Which cubic operators a lower bound can do without

Example 1: thiirane, in the valence orbitals of 6-31G

Thiirane (C₂H₄S, SMILES C1CS1, with its heavy atoms numbered from the left). Its nuclei are fixed at these points, in Å:
C1 0 0.74 0.787
C2 0 −0.74 0.787
S 0 0 −0.853
H4 0.91 1.26 1.054
H5 −0.91 1.26 1.054
H6 −0.91 −1.26 1.054
H7 0.91 −1.26 1.054
We keep 18 electrons in 16 localized RHF/6-31G valence orbitals, freeze 14 core electrons and leave out everything beyond the span of the intrinsic atomic orbitals (built on a minimal ANO-RCC basis). Filled in Hartree–Fock: 1 = σ(C1–C2), 2 = σ(C1–S), 3 = σ(C1–H4), 4 = σ(C1–H5), 5 = σ(C2–S), 6 = σ(C2–H6), 7 = σ(C2–H7), 8 = s(S), 9 = p(S). Empty: 10 = σ*(C1–C2), 11 = σ*(C1–S), 12 = σ*(C1–H4), 13 = σ*(C1–H5), 14 = σ*(C2–S), 15 = σ*(C2–H6), 16 = σ*(C2–H7).

H is the Hamiltonian in these orbitals, defined by its integrals rounded to doubles, and E₀ is its lowest singlet energy, in this finite basis and not the continuum. Energies are in millihartree, measured from the Hartree–Fock energy, rounded to −475.47083 hartree. Hartree–Fock means the solution that our iterations reach, which need not be the lowest. Bounds are proved, rounding errors included, and other numbers are only computed. The bounds are rounded outwards, and the windows between them come from the printed numbers. A solve can stop short of its optimum, usually by under 0.1 millihartree, so two solves of the same program can differ slightly.

A lower bound L comes from a semidefinite program that writes H − L as a sum of squares, plus terms that vanish at this electron number and spin. The P, Q and G conditions supply the squares O†O in which O is a sum of terms a_p a_q (P), of terms a†_p a†_q (Q), or of terms a†_p a_q and a constant (G). The T2′ condition supplies (C + u)†(C + u) + (C + v)(C + v)†, whose three-body parts cancel. Here C is a sum of cubic terms a†_p a_q a_r, and u and v are sums of single annihilators. We use the doublet part of T2′, in which C has spin ½ and is a sum of terms E_pq a_r, where E_pq = a†_p↑ a_q↑ + a†_p↓ a_q↓. The dual program minimizes the energy over one- and two-electron density matrices that give the vanishing terms a zero mean and no allowed square a negative one. No real state need have these relaxed density matrices. A square's mean is a quadratic form in its coefficients, so each condition says that this form's matrix has no negative eigenvalue. To write it, we normal-order the terms with respect to Hartree–Fock, and count distinct products of spin-orbital operators as orthonormal.

An upper bound comes from a trial state, for which we try two or more choices of orbitals and starting point, suggested by a rough solve with T2′, and keep the most promising. Apart from the bound, we compute the state's second-order perturbation correction, from a random sample of its terms if there are too many to sum.

A selected-CI trial state of about 1 million determinants in localized orbitals gives E₀ ≤ −164.3, and second-order perturbation theory would lower its energy by 0.04. P, Q and G give E₀ ≥ −217.8, so the window between the bounds is 53.5 wide.

The whole T2′ matrix has rows for 16³ = 4096 index triples pqr. It gives E₀ ≥ −165.7, a window of 1.4. We now shrink it. Each round tries removing each of several sets of triples, solves again, and keeps the removal that loses least per triple. We stop after 11 rounds, or sooner if we have lost 40% of the whole matrix's gain or have fewer than four candidates.

We sort the orbitals into classes: b = 3, 4, 6, 7 (filled bonds to H); B = 12, 13, 15, 16 (empty antibonds to H); f = 1, 2, 5, 8, 9 (other filled); e = 10, 11, 14 (other empty). A pattern such as e†be stands for the terms a†_p a_q a_r with p in e, one of q and r in b and the other in e, and ∗ is any orbital.

Two measures of a set come from the present certificate, before any new solve. Its weight is its share of the squared coefficients of all the cubic terms. Its deletion cost is the mean that the squares would have at the relaxed density matrices, where they now vanish, if we just deleted those terms.

We consider the patterns with at most one ∗. A round's candidates are those that hold between 5% and 60% of the remaining triples, counting as one any that would remove the same triples. We measure them all, or a random 50 if there are more. If there are more than eight, we try the five with the lowest ratio of deletion cost to (triples removed)^1.5, and three others at random.

Round 1, with 4096 triples. We try 8 of the 25 candidates.
set | triples | weight | deletion cost
b†f∗ | 540 | 7.0% | 2.1
B†e∗ | 348 | 8.7% | 2.8
f†b∗ | 560 | 4.7% | 1.2
f†f∗ | 675 | 26% | 5.8
e†b∗ | 336 | 2.7% | 7.4
e†B∗ | 336 | 3.0% | 0.98
∗†bf | 640 | 8.3% | 12.3
∗†Bf | 640 | 8.1% | 2.5
Losses (here and below, from the unrounded bounds), smallest first: e†B∗ 0.33, f†b∗ 0.44, B†e∗ 0.47, b†f∗ 0.49, ∗†Bf 0.76, e†b∗ 1.3, ∗†bf 2.0, f†f∗ 2.8.
We remove f†b∗, which leaves E₀ ≥ −166.1, a window of 1.8.

Round 2, with 3536 triples. We try 8 of the 24 candidates.
set | triples | weight | deletion cost
b†f∗ | 540 | 7.9% | 2.6
B†f∗ | 540 | 4.9% | 6.5
B†e∗ | 348 | 11% | 4.0
f†Bf | 200 | 1.8% | 0.56
f†B∗ | 400 | 2.1% | 5.9
e†B∗ | 336 | 3.4% | 1.4
e†f∗ | 405 | 5.3% | 24.9
∗†Bf | 640 | 8.1% | 3.0
Losses, smallest first: f†Bf 0.24, e†B∗ 0.45, B†e∗ 0.82, b†f∗ 1.3, ∗†Bf 1.6, B†f∗ 1.7, f†B∗ 1.8, e†f∗ 3.6.
We remove f†Bf, which leaves E₀ ≥ −166.3, a window of 2.0.

Round 3, with 3336 triples. We try 8 of the 24 candidates.
set | triples | weight | deletion cost
b†B∗ | 448 | 11% | 25.2
b†f∗ | 540 | 8.8% | 2.6
B†f∗ | 540 | 5.1% | 6.6
f†f∗ | 275 | 20% | 4.9
e†B∗ | 336 | 2.3% | 0.69
∗†Bf | 440 | 7.5% | 2.8
∗†ff | 400 | 8.9% | 18.9
∗†fe | 480 | 18% | 5.7
Losses, smallest first: e†B∗ 0.42, ∗†Bf 1.3, b†f∗ 1.8, B†f∗ 1.9, ∗†ff 2.2, f†f∗ 2.4, ∗†fe 3.1, b†B∗ 3.3.
We remove e†B∗, which leaves E₀ ≥ −166.8, a window of 2.5.

Round 4, with 3000 triples. We try 8 of the 27 candidates.
set | triples | weight | deletion cost
b†Bf | 160 | 2.2% | 0.80
b†f∗ | 540 | 9.2% | 3.0
B†f∗ | 540 | 5.7% | 7.2
B†e∗ | 348 | 12% | 4.3
f†e∗ | 315 | 14% | 36.8
∗†bb | 176 | 6.5% | 26.1
∗†Bf | 320 | 6.9% | 2.5
∗†fe | 480 | 18% | 5.8
Losses, smallest first: b†Bf 0.81, ∗†Bf 1.2, B†e∗ 1.8, b†f∗ 2.1, B†f∗ 2.5, ∗†bb 2.7, ∗†fe 3.7, f†e∗ 4.5.
We remove ∗†Bf, which leaves E₀ ≥ −167.9, a window of 3.6.

Round 5, with 2680 triples. We try 8 of the 26 candidates.
set | triples | weight | deletion cost
b†bf | 160 | 1.2% | 0.22
b†f∗ | 380 | 3.7% | 0.76
b†e∗ | 348 | 15% | 12.8
B†f∗ | 380 | 0.9% | 4.9
B†e∗ | 348 | 15% | 6.0
f†e∗ | 315 | 16% | 38.4
e†f∗ | 285 | 4.0% | 23.5
∗†fe | 480 | 20% | 7.1
Losses, smallest first: b†bf 0.36, b†f∗ 1.4, B†e∗ 2.2, B†f∗ 2.9, b†e∗ 3.6, ∗†fe 3.9, e†f∗ 4.5, f†e∗ 5.1.
We remove b†bf, which leaves E₀ ≥ −168.3, a window of 4.0.

Round 6, with 2520 triples. We try 8 of the 27 candidates.
set | triples | weight | deletion cost
b†f∗ | 220 | 3.1% | 0.69
B†b∗ | 448 | 14% | 29.7
B†f∗ | 380 | 0.9% | 5.1
B†e∗ | 348 | 15% | 6.1
f†B∗ | 200 | 0.3% | 6.4
∗†be | 264 | 14% | 6.0
∗†fe | 480 | 21% | 7.5
∗†ee | 144 | 5.6% | 32.5
Losses, smallest first: b†f∗ 1.0, B†e∗ 2.2, ∗†be 2.3, B†f∗ 3.2, f†B∗ 3.3, ∗†ee 3.6, ∗†fe 4.2, B†b∗ 4.9.
We remove b†f∗, which leaves E₀ ≥ −169.3, a window of 5.0.

Round 7, with 2300 triples. We try 8 of the 30 candidates.
set | triples | weight | deletion cost
B†bB | 128 | 12% | 4.6
B†fe | 120 | 0.9% | 0.16
B†f∗ | 380 | 1.1% | 4.9
B†e∗ | 348 | 15% | 5.6
f†e∗ | 315 | 18% | 37.5
∗†bf | 280 | 0.5% | 9.3
∗†be | 264 | 13% | 5.4
∗†fe | 360 | 21% | 7.6
Losses, smallest first: B†fe 0.86, B†bB 0.88, ∗†be 2.2, B†e∗ 2.3, B†f∗ 3.4, ∗†fe 3.4, ∗†bf 4.3, f†e∗ 5.7.
We remove B†e∗, which leaves E₀ ≥ −171.6, a window of 7.3.

Round 8, with 1952 triples. We try 8 of the 29 candidates.
set | triples | weight | deletion cost
b†b∗ | 288 | 23% | 5.2
B†ff | 100 | 0.1% | 0.80
B†f∗ | 260 | 0.3% | 4.7
f†ff | 125 | 14% | 2.5
f†f∗ | 275 | 34% | 7.3
∗†bB | 256 | 30% | 7.6
∗†bf | 280 | 0.7% | 9.7
∗†be | 168 | 2.8% | 0.70
Losses, smallest first: f†ff 0.71, B†ff 0.77, ∗†be 1.9, b†b∗ 2.6, B†f∗ 2.6, f†f∗ 2.8, ∗†bB 3.0, ∗†bf 4.5.
We remove f†ff, which leaves E₀ ≥ −172.4, a window of 8.1.

Round 9, with 1827 triples. We try 8 of the 29 candidates.
set | triples | weight | deletion cost
b†be | 96 | 1.6% | 0.33
b†b∗ | 288 | 24% | 4.9
B†bf | 160 | 0.3% | 3.5
B†ff | 100 | 0.1% | 0.85
B†f∗ | 260 | 0.3% | 4.4
f†fe | 150 | 33% | 7.4
f†e∗ | 315 | 35% | 33.8
∗†be | 168 | 3.0% | 0.80
Losses, smallest first: b†be 0.42, B†ff 0.85, ∗†be 1.9, f†fe 2.1, B†bf 2.2, b†b∗ 2.6, B†f∗ 2.7, f†e∗ 8.3.
We remove b†be, which leaves E₀ ≥ −172.8, a window of 8.5.

Round 10, with 1731 triples. We try 8 of the 28 candidates.
set | triples | weight | deletion cost
B†bB | 128 | 16% | 3.5
B†bf | 160 | 0.2% | 3.1
B†b∗ | 352 | 18% | 26.9
B†ff | 100 | 0.1% | 0.73
B†f∗ | 260 | 0.3% | 3.9
e†fe | 90 | 1.9% | 0.75
e†e∗ | 189 | 9.0% | 3.9
∗†bb | 176 | 11% | 22.5
Losses, smallest first: e†fe 0.66, B†ff 0.84, B†bB 1.0, B†bf 2.2, B†f∗ 2.7, e†e∗ 3.2, ∗†bb 3.9, B†b∗ 5.1.
We remove e†fe, which leaves E₀ ≥ −173.4, a window of 9.1.

Round 11, with 1641 triples. We try 8 of the 26 candidates.
set | triples | weight | deletion cost
b†b∗ | 192 | 23% | 5.1
B†bB | 128 | 15% | 3.4
B†bf | 160 | 0.2% | 3.2
B†ff | 100 | 0.1% | 0.77
B†f∗ | 260 | 0.3% | 4.0
f†fe | 150 | 37% | 10.7
f†e∗ | 315 | 40% | 39.4
∗†bB | 256 | 30% | 6.8
Losses, smallest first: B†bB 1.0, B†ff 1.1, b†b∗ 2.3, B†bf 2.5, B†f∗ 3.1, ∗†bB 3.2, f†fe 3.3, f†e∗ 10.9.
We remove B†bB, which leaves E₀ ≥ −174.5, a window of 10.2.

Of the 52.1 that the whole matrix gains over P, Q and G, 73% of the triples keep 98%, 48% of the triples keep 89% and 37% of the triples keep 83%.

Example 2: thiirane with its C2–H7 bond stretched to 1.85 Å, in the valence orbitals of 6-31G

The definitions and methods carry over from above, with every symbol now referring to this example.

Thiirane (C₂H₄S, SMILES C1CS1, with its heavy atoms numbered from the left), with its C2–H7 bond stretched from 1.08 to 1.85 Å. Its nuclei are fixed at these points, in Å:
C1 0.007 −0.763 −0.77
C2 0.048 0.717 −0.79
S 0.012 0 0.86
H4 −0.914 −1.261 −1.039
H5 0.905 −1.311 −1.022
H6 0.974 1.208 −1.056
H7 −1.479 1.642 −1.276
We keep 18 electrons in 16 localized RHF/6-31G valence orbitals, freeze 14 core electrons and leave out everything beyond the span of the intrinsic atomic orbitals (built on a minimal ANO-RCC basis). Filled in Hartree–Fock: 1 = σ(C1–C2), 2 = σ(C1–S), 3 = σ(C1–H4), 4 = σ(C1–H5), 5 = σ(C2–S), 6 = σ(C2–H6), 7 = σ(C2–H7), 8 = s(S), 9 = p(S). Empty: 10 = σ*(C1–C2), 11 = σ*(C1–S), 12 = σ*(C1–H4), 13 = σ*(C1–H5), 14 = σ*(C2–S), 15 = σ*(C2–H6), 16 = σ*(C2–H7).

Energies are in millihartree, measured from the Hartree–Fock energy, rounded to −475.33618 hartree.

A selected-CI trial state of about 500,000 determinants in localized orbitals gives E₀ ≤ −199.2, and second-order perturbation theory would lower its energy by 0.20. P, Q and G give E₀ ≥ −259.1, so the window between the bounds is 59.9 wide.

The whole T2′ matrix has rows for 16³ = 4096 index triples pqr. It gives E₀ ≥ −201.4, a window of 2.2. We now shrink it.

We sort the orbitals into classes: c = 7, 16 (most correlated, with an occupation in the trial state more than 0.1 from Hartree–Fock's); f = 1–6, 8, 9 (other filled); e = 10–15 (other empty). A pattern such as e†ce stands for the terms a†_p a_q a_r with p in e, one of q and r in c and the other in e.

We consider the patterns with a class for every index.

Round 1, with 4096 triples.
set | triples | weight | deletion cost
f†cf | 256 | 5.5% | 1.5
f†ff | 512 | 19% | 5.0
f†fe | 768 | 23% | 7.6
f†ee | 288 | 2.3% | 41.9
e†ff | 384 | 2.8% | 52.1
e†fe | 576 | 19% | 7.1
e†ee | 216 | 8.7% | 3.4
Losses (here and below, from the unrounded bounds), smallest first: f†cf 0.58, e†ee 0.64, f†ff 0.96, e†fe 1.4, f†fe 1.7, f†ee 3.0, e†ff 3.5.
We remove f†ff, which leaves E₀ ≥ −202.3, a window of 3.1.

Round 2, with 3584 triples. We try 8 of the 9 candidates.
set | triples | weight | deletion cost
c†fe | 192 | 0.9% | 0.00
f†cf | 256 | 5.5% | 1.5
f†ce | 192 | 0.6% | 5.1
f†fe | 768 | 46% | 15.6
f†ee | 288 | 2.4% | 48.7
e†cf | 192 | 0.4% | 2.5
e†fe | 576 | 6.8% | 1.8
e†ee | 216 | 19% | 8.2
Losses, smallest first: c†fe 0.19, f†cf 0.92, e†fe 1.1, e†cf 1.5, e†ee 1.6, f†ce 2.4, f†fe 5.6, f†ee 5.6.
We remove c†fe, which leaves E₀ ≥ −202.5, a window of 3.3.

Round 3, with 3392 triples.
set | triples | weight | deletion cost
f†cf | 256 | 6.6% | 2.2
f†ce | 192 | 0.6% | 5.4
f†fe | 768 | 45% | 16.0
f†ee | 288 | 2.4% | 49.1
e†cf | 192 | 0.4% | 2.9
e†ff | 384 | 1.6% | 34.1
e†fe | 576 | 6.7% | 2.1
e†ee | 216 | 19% | 8.4
Losses, smallest first: e†fe 1.2, f†cf 1.3, e†ee 1.6, e†cf 1.7, f†ce 2.6, e†ff 3.9, f†fe 5.6, f†ee 5.7.
We remove e†fe, which leaves E₀ ≥ −203.7, a window of 4.5.

Round 4, with 2816 triples.
set | triples | weight | deletion cost
f†cf | 256 | 6.0% | 2.2
f†ce | 192 | 0.6% | 5.4
f†fe | 768 | 49% | 21.8
f†ee | 288 | 2.3% | 54.9
e†cf | 192 | 0.3% | 2.7
e†ce | 144 | 4.3% | 2.0
e†ff | 384 | 1.0% | 23.1
e†ee | 216 | 25% | 11.1
Losses, smallest first: f†cf 1.4, e†ce 1.4, e†cf 1.8, f†ce 3.3, e†ee 4.2, e†ff 5.3, f†ee 9.4, f†fe 9.7.
We remove f†cf, which leaves E₀ ≥ −205.0, a window of 5.8.

Round 5, with 2560 triples.
set | triples | weight | deletion cost
f†ce | 192 | 0.6% | 4.8
f†fe | 768 | 51% | 21.0
f†ee | 288 | 2.4% | 53.2
e†cf | 192 | 0.3% | 2.4
e†ce | 144 | 1.7% | 0.55
e†ff | 384 | 1.1% | 24.7
e†ee | 216 | 26% | 10.4
Losses, smallest first: e†ce 1.1, e†cf 1.9, f†ce 3.6, e†ee 4.2, e†ff 5.6, f†ee 9.8, f†fe 9.9.
We remove e†ce, which leaves E₀ ≥ −206.2, a window of 7.0.

Round 6, with 2416 triples.
set | triples | weight | deletion cost
c†ff | 128 | 0.2% | 1.5
f†ce | 192 | 0.5% | 4.5
f†fe | 768 | 51% | 20.9
f†ee | 288 | 2.4% | 50.7
e†cf | 192 | 0.3% | 2.3
e†ff | 384 | 1.2% | 26.3
e†ee | 216 | 25% | 10.1
Losses, smallest first: c†ff 1.2, e†cf 1.9, f†ce 3.6, e†ee 4.0, e†ff 5.9, f†ee 9.4, f†fe 9.9.
We remove c†ff, which leaves E₀ ≥ −207.4, a window of 8.2.

Round 7, with 2288 triples.
set | triples | weight | deletion cost
f†ce | 192 | 0.7% | 5.7
f†fe | 768 | 53% | 22.5
f†ee | 288 | 2.5% | 53.6
e†cf | 192 | 0.3% | 2.2
e†ff | 384 | 1.0% | 22.1
e†ee | 216 | 24% | 9.4
Losses, smallest first: e†cf 1.8, e†ee 4.3, f†ce 5.4, e†ff 5.6, f†fe 10.2, f†ee 10.8.
We remove e†cf, which leaves E₀ ≥ −209.2, a window of 10.0.

Round 8, with 2096 triples.
set | triples | weight | deletion cost
f†ce | 192 | 0.9% | 6.8
f†fe | 768 | 54% | 23.3
f†ee | 288 | 2.6% | 56.7
e†ff | 384 | 0.8% | 17.3
e†ee | 216 | 23% | 9.4
Losses, smallest first: e†ee 4.6, e†ff 5.1, f†ce 7.8, f†fe 10.2, f†ee 13.2.
We remove e†ff, which leaves E₀ ≥ −214.3, a window of 15.1.

Round 9, with 1712 triples.
set | triples | weight | deletion cost
f†ce | 192 | 0.9% | 6.8
f†fe | 768 | 55% | 26.5
f†ee | 288 | 2.6% | 59.6
e†ee | 216 | 23% | 9.1
Losses, smallest first: e†ee 5.9, f†ce 10.3, f†fe 11.9, f†ee 22.5.
We remove f†fe, which leaves E₀ ≥ −226.2, a window of 27.0.

Of the 57.7 that the whole matrix gains over P, Q and G, 83% of the triples keep 98%, 56% of the triples keep 90% and 23% of the triples keep 57%.

Example 3: thiirane with its C2–H6 and C2–H7 bonds stretched to 1.80 Å, in the valence orbitals of 6-31G

The definitions and methods carry over from above, with every symbol now referring to this example.

Thiirane (C₂H₄S, SMILES C1CS1, with its heavy atoms numbered from the left), with its C2–H6 and C2–H7 bonds stretched from 1.08 to 1.80 Å. Its nuclei are fixed at these points, in Å:
C1 −0.783 0.754 0
C2 0.697 0.795 0
S 0.002 −0.865 0
H4 −1.309 1.008 −0.91
H5 −1.309 1.008 0.91
H6 1.55 1.264 1.514
H7 1.55 1.264 −1.514
We keep 18 electrons in 16 localized RHF/6-31G valence orbitals, freeze 14 core electrons and leave out everything beyond the span of the intrinsic atomic orbitals (built on a minimal ANO-RCC basis). Filled in Hartree–Fock: 1 = σ(C1–C2), 2 = σ(C1–S), 3 = σ(C1–H4), 4 = σ(C1–H5), 5 = σ(C2–S), 6 = σ(C2–H6), 7 = σ(C2–H7), 8 = s(S), 9 = p(S). Empty: 10 = σ*(C1–C2), 11 = σ*(C1–S), 12 = σ*(C1–H4), 13 = σ*(C1–H5), 14 = σ*(C2–S), 15 = σ*(C2–H6), 16 = σ*(C2–H7).

Energies are in millihartree, measured from the Hartree–Fock energy, rounded to −475.21949 hartree.

A selected-CI trial state of about 1 million determinants in localized orbitals gives E₀ ≤ −229.2, and second-order perturbation theory would lower its energy by 0.19. P, Q and G give E₀ ≥ −298.3, so the window between the bounds is 69.1 wide.

The whole T2′ matrix has rows for 16³ = 4096 index triples pqr. It gives E₀ ≥ −232.3, a window of 3.1. We now shrink it.

We sort the orbitals into classes: c = 6, 7, 15, 16 (most correlated, with an occupation in the trial state more than 0.1 from Hartree–Fock's); f = 1–5, 8, 9 (other filled); e = 10–14 (other empty). A pattern such as e†ce stands for the terms a†_p a_q a_r with p in e, one of q and r in c and the other in e.

We consider the patterns with a class for every index.

Round 1, with 4096 triples. We try 8 of the 9 candidates.
set | triples | weight | deletion cost
c†fe | 280 | 1.2% | 0.31
f†cf | 392 | 7.7% | 2.3
f†ce | 280 | 0.7% | 6.1
f†ff | 343 | 17% | 4.7
f†fe | 490 | 16% | 5.9
e†cf | 280 | 0.7% | 4.8
e†ff | 245 | 2.4% | 44.7
e†fe | 350 | 14% | 6.0
Losses (here and below, from the unrounded bounds), smallest first: c†fe 0.29, f†cf 0.91, f†ff 0.95, e†fe 1.3, f†fe 1.5, e†cf 2.5, f†ce 2.6, e†ff 3.8.
We remove c†fe, which leaves E₀ ≥ −232.6, a window of 3.4.

Round 2, with 3816 triples. We try 8 of the 10 candidates.
set | triples | weight | deletion cost
c†cf | 224 | 5.9% | 8.4
c†ff | 196 | 0.3% | 2.3
f†cf | 392 | 8.7% | 2.7
f†ce | 280 | 0.8% | 6.0
f†ff | 343 | 15% | 4.4
f†fe | 490 | 17% | 6.1
e†ce | 200 | 5.4% | 2.2
e†ff | 245 | 2.3% | 44.5
Losses, smallest first: e†ce 0.74, f†ff 0.94, f†cf 1.2, c†ff 1.3, f†fe 1.6, f†ce 2.8, c†cf 3.4, e†ff 4.1.
We remove f†ff, which leaves E₀ ≥ −233.5, a window of 4.3.

Round 3, with 3473 triples. We try 8 of the 10 candidates.
set | triples | weight | deletion cost
c†ff | 196 | 0.2% | 2.0
f†cf | 392 | 8.8% | 3.1
f†ce | 280 | 0.9% | 6.9
f†fe | 490 | 33% | 11.9
f†ee | 175 | 1.8% | 35.4
e†cf | 280 | 0.6% | 4.5
e†ce | 200 | 5.6% | 2.6
e†fe | 350 | 5.2% | 1.6
Losses, smallest first: e†ce 0.92, e†fe 1.1, c†ff 1.2, f†cf 1.7, e†cf 2.6, f†ce 3.4, f†fe 4.7, f†ee 5.3.
We remove e†fe, which leaves E₀ ≥ −234.6, a window of 5.4.

Round 4, with 3123 triples. We try 8 of the 10 candidates.
set | triples | weight | deletion cost
c†cf | 224 | 4.1% | 6.4
c†ce | 160 | 4.3% | 5.1
c†ff | 196 | 0.2% | 1.5
f†cf | 392 | 8.3% | 3.0
f†fe | 490 | 37% | 15.4
f†ee | 175 | 1.9% | 39.9
e†cf | 280 | 0.5% | 4.0
e†ce | 200 | 5.4% | 2.4
Losses, smallest first: c†ff 1.1, e†ce 1.5, f†cf 1.8, e†cf 2.6, c†cf 3.4, c†ce 3.7, f†fe 7.9, f†ee 8.8.
We remove f†cf, which leaves E₀ ≥ −236.4, a window of 7.2.

Round 5, with 2731 triples. We try 8 of the 9 candidates.
set | triples | weight | deletion cost
c†cf | 224 | 5.3% | 6.7
c†ff | 196 | 0.2% | 1.9
f†ce | 280 | 0.9% | 6.2
f†fe | 490 | 38% | 15.2
f†ee | 175 | 2.0% | 39.7
e†cf | 280 | 0.5% | 3.5
e†ce | 200 | 1.7% | 0.59
e†ff | 245 | 1.1% | 22.6
Losses, smallest first: e†ce 1.2, c†ff 1.5, e†cf 2.5, f†ce 4.5, c†cf 4.8, e†ff 5.4, f†fe 8.2, f†ee 9.8.
We remove e†ce, which leaves E₀ ≥ −237.6, a window of 8.4.

Round 6, with 2531 triples.
set | triples | weight | deletion cost
c†cf | 224 | 6.1% | 7.0
c†ce | 160 | 4.8% | 4.8
c†ff | 196 | 0.3% | 1.7
f†ce | 280 | 0.9% | 5.7
f†fe | 490 | 38% | 14.4
f†ee | 175 | 2.0% | 37.3
e†cf | 280 | 0.5% | 3.0
e†ff | 245 | 1.3% | 23.4
Losses, smallest first: c†ff 1.6, e†cf 2.6, f†ce 4.7, c†ce 5.0, c†cf 5.4, e†ff 5.8, f†fe 8.0, f†ee 9.7.
We remove c†ff, which leaves E₀ ≥ −239.2, a window of 10.0.

Round 7, with 2335 triples.
set | triples | weight | deletion cost
c†cf | 224 | 5.1% | 6.0
c†ce | 160 | 5.3% | 5.5
f†ce | 280 | 1.2% | 7.7
f†fe | 490 | 41% | 17.2
f†ee | 175 | 2.2% | 40.6
e†cf | 280 | 0.4% | 3.0
e†ff | 245 | 1.0% | 18.4
e†ee | 125 | 17% | 5.8
Losses, smallest first: e†cf 2.3, e†ee 3.3, c†cf 5.0, c†ce 5.1, e†ff 5.2, f†ce 6.5, f†fe 8.4, f†ee 11.0.
We remove e†cf, which leaves E₀ ≥ −241.5, a window of 12.3.

Round 8, with 2055 triples.
set | triples | weight | deletion cost
c†cf | 224 | 4.8% | 5.2
c†ce | 160 | 4.5% | 6.1
f†cc | 112 | 2.0% | 2.3
f†ce | 280 | 1.5% | 9.3
f†fe | 490 | 42% | 17.7
f†ee | 175 | 2.3% | 43.3
e†ff | 245 | 0.7% | 14.2
e†ee | 125 | 16% | 5.8
Losses, smallest first: f†cc 3.5, e†ee 3.5, e†ff 4.6, c†cf 5.1, c†ce 6.6, f†fe 8.5, f†ce 9.4, f†ee 13.2.
We remove f†fe, which leaves E₀ ≥ −250.0, a window of 20.8.

Round 9, with 1565 triples. We try 8 of the 9 candidates.
set | triples | weight | deletion cost
c†cf | 224 | 12% | 5.0
c†ee | 100 | 0.8% | 2.2
f†cc | 112 | 4.2% | 2.5
f†ce | 280 | 2.9% | 9.8
f†ee | 175 | 4.6% | 40.5
e†cc | 80 | 1.9% | 0.53
e†ff | 245 | 2.7% | 23.7
e†ee | 125 | 8.3% | 1.9
Losses, smallest first: e†cc 0.79, c†ee 3.6, f†cc 4.0, e†ee 4.0, c†cf 5.5, e†ff 7.3, f†ce 10.6, f†ee 14.9.
We remove e†cc, which leaves E₀ ≥ −250.8, a window of 21.6.

Round 10, with 1485 triples.
set | triples | weight | deletion cost
c†cf | 224 | 13% | 5.0
c†ce | 160 | 11% | 6.2
c†ee | 100 | 1.0% | 2.5
f†cc | 112 | 3.8% | 2.5
f†ce | 280 | 3.0% | 9.6
f†ee | 175 | 4.8% | 40.3
e†ff | 245 | 2.8% | 23.4
e†ee | 125 | 9.0% | 2.0
Losses, smallest first: e†ee 3.9, f†cc 4.1, c†ee 4.3, c†cf 5.7, e†ff 7.2, c†ce 7.4, f†ce 10.7, f†ee 15.0.
We remove c†cf, which leaves E₀ ≥ −256.4, a window of 27.2.

Round 11, with 1261 triples.
set | triples | weight | deletion cost
c†cc | 64 | 42% | 54.3
c†ce | 160 | 22% | 7.0
c†ee | 100 | 1.5% | 2.6
f†cc | 112 | 6.5% | 2.7
f†ce | 280 | 4.4% | 10.0
f†ee | 175 | 7.0% | 39.3
e†ff | 245 | 3.9% | 22.1
e†ee | 125 | 13% | 1.8
Losses, smallest first: e†ee 3.4, c†ee 4.7, f†cc 5.2, e†ff 5.7, c†ce 10.0, c†cc 12.6, f†ce 13.3, f†ee 17.6.
We remove e†ff, which leaves E₀ ≥ −262.2, a window of 33.0.

Of the 66.0 that the whole matrix gains over P, Q and G, 85% of the triples keep 98%, 57% of the triples keep 90% and 25% of the triples keep 55%.

Example 4: [H₃C···H···CH₂CH₃]⁺ with H1 1.31 Å from C2 and 1.32 Å from C6 (singlet), in the valence orbitals of 6-31G

The definitions and methods carry over from above, with every symbol now referring to this example.

The reacting complex [H₃C···H···CH₂CH₃]⁺, with H1 1.31 Å from C2 and 1.32 Å from C6, in a straight line. Its nuclei are fixed at these points, in Å:
H1 0.32 0.672 0
C2 0.001 1.942 0
H3 0.902 2.541 0
H4 −0.582 2.167 0.884
H5 −0.582 2.167 −0.884
C6 0.643 −0.608 0
C7 −0.608 −1.475 0
H8 1.247 −0.809 0.882
H9 1.247 −0.809 −0.882
H10 −1.212 −1.275 0.882
H11 −0.342 −2.53 0
H12 −1.212 −1.275 −0.882
We keep 20 electrons in 21 localized RHF/6-31G valence orbitals, freeze 6 core electrons and leave out everything beyond the span of the intrinsic atomic orbitals (built on a minimal ANO-RCC basis). Filled in Hartree–Fock: 1 = σ(C2–H1–C6), 2 = σ(C2–H3), 3 = σ(C2–H4), 4 = σ(C2–H5), 5 = σ(C6–C7), 6 = σ(C6–H8), 7 = σ(C6–H9), 8 = σ(C7–H10), 9 = σ(C7–H11), 10 = σ(C7–H12). Empty: 11 = σ*(H1–C2), 12 = σ*(H1–C6), 13 = σ*(C2–H3), 14 = σ*(C2–H4), 15 = σ*(C2–H5), 16 = σ*(C6–C7), 17 = σ*(C6–H8), 18 = σ*(C6–H9), 19 = σ*(C7–H10), 20 = σ*(C7–H11), 21 = σ*(C7–H12).

Energies are in millihartree, measured from the Hartree–Fock energy, rounded to −118.43390 hartree.

A selected-CI trial state of about 500,000 determinants in localized orbitals gives E₀ ≤ −221.8, and second-order perturbation theory would lower its energy by 0.53. P, Q and G give E₀ ≥ −303.6, so the window between the bounds is 81.8 wide.

The whole T2′ matrix has rows for 21³ = 9261 index triples pqr. It gives E₀ ≥ −224.4, a window of 2.6. We now shrink it.

We sort the orbitals into classes: b = 1–4, 6–10 (filled bonds to H); B = 11–15, 17–21 (empty antibonds to H); f = 5 (other filled); e = 16 (other empty). A pattern such as e†be stands for the terms a†_p a_q a_r with p in e, one of q and r in b and the other in e, and ∗ is any orbital.

We consider the patterns with at most one ∗.

Round 1, with 9261 triples. We try 8 of the 13 candidates.
set | triples | weight | deletion cost
b†bb | 729 | 9.9% | 7.0
b†bB | 1620 | 26% | 21.6
b†b∗ | 2673 | 40% | 32.4
B†bb | 810 | 2.2% | 89.3
B†bB | 1800 | 21% | 14.2
B†b∗ | 2970 | 24% | 111
B†B∗ | 3200 | 49% | 36.0
∗†bB | 3780 | 47% | 36.1
Losses (here and below, from the unrounded bounds), smallest first: b†bb 1.2, b†bB 2.5, B†bB 3.3, B†bb 5.9, b†b∗ 9.9, B†B∗ 11.3, ∗†bB 13.8, B†b∗ 14.1.
We remove b†bB, which leaves E₀ ≥ −226.9, a window of 5.1.

Round 2, with 7641 triples. We try 8 of the 16 candidates.
set | triples | weight | deletion cost
b†b∗ | 1053 | 31% | 35.0
b†B∗ | 1260 | 0.5% | 19.0
B†bB | 1800 | 52% | 52.1
B†BB | 1000 | 0.9% | 0.57
B†B∗ | 3200 | 60% | 60.9
B†e∗ | 410 | 2.3% | 2.4
∗†bB | 2160 | 53% | 52.6
∗†BB | 2100 | 1.3% | 18.1
Losses, smallest first: B†e∗ 0.67, B†BB 0.71, b†B∗ 5.8, ∗†BB 7.0, b†b∗ 7.4, B†bB 10.6, ∗†bB 11.3, B†B∗ 18.4.
We remove B†BB, which leaves E₀ ≥ −227.6, a window of 5.8.

Round 3, with 6641 triples. We try 8 of the 19 candidates.
set | triples | weight | deletion cost
b†bb | 729 | 25% | 27.5
b†BB | 900 | 0.3% | 17.4
b†B∗ | 1260 | 0.5% | 20.2
b†e∗ | 369 | 1.8% | 4.9
B†e∗ | 410 | 2.5% | 2.7
∗†bB | 2160 | 55% | 53.6
∗†be | 378 | 3.2% | 4.0
∗†BB | 1100 | 0.4% | 18.5
Losses, smallest first: ∗†be 0.63, B†e∗ 0.74, b†e∗ 1.5, b†BB 5.7, ∗†BB 6.3, b†B∗ 6.9, b†bb 7.4, ∗†bB 16.7.
We remove ∗†be, which leaves E₀ ≥ −228.2, a window of 6.4.

Round 4, with 6263 triples. We try 8 of the 18 candidates.
set | triples | weight | deletion cost
b†B∗ | 1260 | 0.4% | 20.9
f†B∗ | 320 | 0.4% | 2.4
e†B∗ | 320 | 3.1% | 1.6
∗†bb | 1701 | 33% | 156
∗†bB | 2160 | 56% | 82.6
∗†BB | 1100 | 0.5% | 19.6
∗†Bf | 420 | 4.7% | 7.7
∗†Be | 420 | 0.3% | 3.7
Losses, smallest first: e†B∗ 1.5, f†B∗ 1.5, ∗†Bf 2.0, ∗†Be 2.2, b†B∗ 7.4, ∗†BB 7.4, ∗†bB 18.0, ∗†bb 19.1.
We remove e†B∗, which leaves E₀ ≥ −229.7, a window of 7.9.

Round 5, with 5943 triples. We try 8 of the 17 candidates.
set | triples | weight | deletion cost
b†BB | 900 | 0.3% | 21.7
b†B∗ | 1260 | 0.5% | 24.9
B†b∗ | 2790 | 56% | 191
f†B∗ | 320 | 0.2% | 2.4
∗†bf | 378 | 5.1% | 20.0
∗†BB | 1000 | 0.3% | 22.8
∗†Bf | 400 | 5.3% | 8.8
∗†Be | 400 | 0.3% | 4.2
Losses, smallest first: f†B∗ 1.8, ∗†Bf 2.0, ∗†Be 3.1, b†BB 6.7, ∗†BB 7.3, b†B∗ 8.5, ∗†bf 8.7, B†b∗ 36.6.
We remove ∗†Bf, which leaves E₀ ≥ −231.7, a window of 9.9.

Round 6, with 5543 triples. We try 8 of the 15 candidates.
set | triples | weight | deletion cost
b†bb | 729 | 33% | 57.8
b†B∗ | 1080 | 0.4% | 25.4
B†bB | 1800 | 62% | 95.4
f†b∗ | 279 | 0.8% | 0.69
f†B∗ | 300 | 0.4% | 2.8
∗†bB | 1980 | 62% | 95.4
∗†BB | 1000 | 0.3% | 24.2
∗†Be | 400 | 0.4% | 4.1
Losses, smallest first: f†b∗ 1.1, f†B∗ 2.0, ∗†Be 3.4, ∗†BB 7.6, b†bb 8.1, b†B∗ 8.3, B†bB 17.2, ∗†bB 17.8.
We remove f†b∗, which leaves E₀ ≥ −232.8, a window of 11.0.

Round 7, with 5264 triples. We try 8 of the 12 candidates.
set | triples | weight | deletion cost
b†bb | 729 | 33% | 58.6
b†BB | 900 | 0.3% | 24.4
b†B∗ | 1080 | 0.4% | 26.8
B†bB | 1800 | 63% | 97.2
B†B∗ | 2000 | 63% | 97.5
∗†bb | 1620 | 34% | 157
∗†BB | 1000 | 0.4% | 25.4
∗†Be | 400 | 0.4% | 4.4
Losses, smallest first: ∗†Be 3.7, b†BB 7.2, b†bb 7.9, ∗†BB 8.0, b†B∗ 8.7, B†bB 17.8, B†B∗ 18.9, ∗†bb 20.9.
We remove ∗†BB, which leaves E₀ ≥ −240.7, a window of 18.9.

Round 8, with 4264 triples. We try 8 of the 9 candidates.
set | triples | weight | deletion cost
b†bb | 729 | 30% | 62.2
b†b∗ | 891 | 31% | 63.7
B†bB | 1800 | 64% | 111
B†B∗ | 2000 | 64% | 111
B†e∗ | 230 | 1.3% | 0.80
∗†bb | 1620 | 32% | 170
∗†bf | 360 | 1.4% | 13.2
∗†Be | 400 | 0.5% | 3.0
Losses, smallest first: B†e∗ 1.2, ∗†Be 2.6, b†bb 10.8, b†b∗ 12.7, ∗†bf 18.0, B†bB 19.0, B†B∗ 20.0, ∗†bb 37.6.
We remove B†e∗, which leaves E₀ ≥ −241.9, a window of 20.1.

Round 9, with 4034 triples.
set | triples | weight | deletion cost
b†bb | 729 | 30% | 59.8
b†b∗ | 891 | 32% | 61.4
b†e∗ | 207 | 0.2% | 2.2
B†bb | 810 | 2.0% | 107
B†bB | 1800 | 64% | 107
∗†bb | 1620 | 32% | 168
∗†bf | 360 | 1.4% | 12.8
Losses, smallest first: b†e∗ 1.8, b†bb 11.0, b†b∗ 12.9, B†bB 19.1, ∗†bf 21.3, B†bb 33.9, ∗†bb 40.1.
We remove b†e∗, which leaves E₀ ≥ −243.7, a window of 21.9.

Round 10, with 3827 triples.
set | triples | weight | deletion cost
b†bb | 729 | 31% | 56.6
b†b∗ | 891 | 32% | 57.9
B†bb | 810 | 2.1% | 109
B†bB | 1800 | 64% | 95.7
∗†bb | 1620 | 33% | 167
∗†bf | 360 | 1.5% | 13.7
Losses, smallest first: b†bb 11.2, b†b∗ 12.7, B†bB 18.3, ∗†bf 22.6, B†bb 39.3, ∗†bb 45.3.
We remove B†bB, which leaves E₀ ≥ −262.0, a window of 40.2.

Of the 79.2 that the whole matrix gains over P, Q and G, 57% of the triples keep 89% and 22% of the triples keep 53%.